An exciton in a polarizable monolayer in a magnetic field

The Rytova–Keldysh attraction with screening length r₀ = 2 is v = ∫₀^∞ e^(−t) dt/√(r² + 4t²). In excitonic units the relative motion in the continuum plane has H = −½∇² + V, with V = −v + 0.0000125r² for equal masses and zero pseudomomentum in a field B = 0.01. Enclose E, the third level with angular momentum m = 0.

Bounds are rounded outwards (lower ones down, upper ones up), and coefficients so as to lower each tangent and raise the parabola. Gaps and percentages come from the printed numbers.

Near 0, v ≈ 0.5 ln(2.246/r) + 0.25r, and far out v ≈ 1/r − 4/r³. Since V ≥ −1/r, the Coulomb level with two nodes, n = 5/2, gives E ≥ −1²/(2·2.5²) = −2/25. V is convex in 1/r, so it lies above its tangent at r = 7, −0.0101 − 0.87/r. Hence E ≥ −0.0101 − 0.87²/(2·2.5²) ≥ −0.0707. V is concave in r², so it lies below the parabola −0.0704 + 0.00006518r² that touches at r = 21. Its frequency is ω = √0.00013036, so E ≤ −0.0704 + 5ω ≤ −0.0133.

Some values, each from the unrounded v:
r | r·v | V | tangent | parabola
0.4 | 0.379 | −0.949 | −2.19 | −0.0704
1 | 0.592 | −0.592 | −0.880 | −0.0703
3 | 0.835 | −0.278 | −0.300 | −0.0698
7 | 0.945 | −0.134 | −0.134 | −0.0672
10 | 0.968 | −0.0956 | −0.0971 | −0.0639
20 | 0.991 | −0.0445 | −0.0536 | −0.0443
30 | 0.996 | −0.0219 | −0.0391 | −0.0117
70 | 0.999 | 0.0470 | −0.0225 | 0.249

Temple's E ≥ ⟨H⟩ − variance/(ρ − ⟨H⟩) needs a floor ρ under all but three levels of m = 0. The tangent at r = 12, with n = 7/2, gives 0.00206 − 0.98²/(2·3.5²) ≥ −0.03714. Counting nodes in a staircase below V gives ρ = −0.0228.

Lehmann's and Ritz's bounds from (1 + αr)exp(−αr), with a geometric sequence of α chosen afresh in each row. The moments (uncertified) are Ritz's, and the variance is that of the mixture with the highest Temple bound. Gaps are relative to the last ⟨v⟩.
functions | first α | ratio | ⟨r⟩ | ⟨v⟩ | variance | lower | upper | gap/⟨v⟩ | seconds, given the α
3 | 0.24 | 1.5 | 14.1 | 0.0966 | 1.6e-4 | −0.0545 | −0.0480 | 0.068 | 0.08
4 | 0.2 | 1.3 | 13.9 | 0.0939 | 2.0e-4 | −0.0526 | −0.0481 | 0.047 | 0.05
5 | 0.2 | 1.3 | 13.9 | 0.0954 | 1.8e-4 | −0.0501 | −0.0481 | 0.021 | 0.06
7 | 0.2 | 1.5 | 14.1 | 0.0959 | 6.6e-5 | −0.04878 | −0.04788 | 0.0095 | 0.07
10 | 0.1 | 1.5 | 14.0 | 0.0950 | 1.7e-5 | −0.04848 | −0.04824 | 0.0025 | 0.09
14 | 0.1 | 1.5 | 13.9 | 0.0950 | 3.5e-6 | −0.048270 | −0.048242 | 2.9e-4 | 0.1
19 | 0.3 | 1.3 | 13.9 | 0.0951 | 1.5e-7 | −0.0482559 | −0.0482510 | 5.2e-5 | 0.2

So −0.0482559 ≤ E ≤ −0.0482510. Half of the variance comes from r < 0.14 with three functions, and from r < 26 with 19. Relative to ⟨v⟩, the earlier lower bounds fall short of the best upper one by 33% (Coulomb) and 24% (tangent).

Some low levels:
m, level | tangent | parabola | lower | upper
0, 1 | −0.4776 | −0.2526 | −0.374575 | −0.374573
1, 1 | −0.1546 | −0.1017 | −0.141307 | −0.141304
0, 2 | −0.1546 | −0.0506 | −0.108069 | −0.108040
2, 1 | −0.0707 | −0.0506 | −0.067582 | −0.067581
1, 2 | −0.0707 | −0.0271 | −0.059630 | −0.059629
0, 3 | −0.0707 | −0.0133 | −0.048256 | −0.048251
So 2p lies at least 0.0332 below 2s.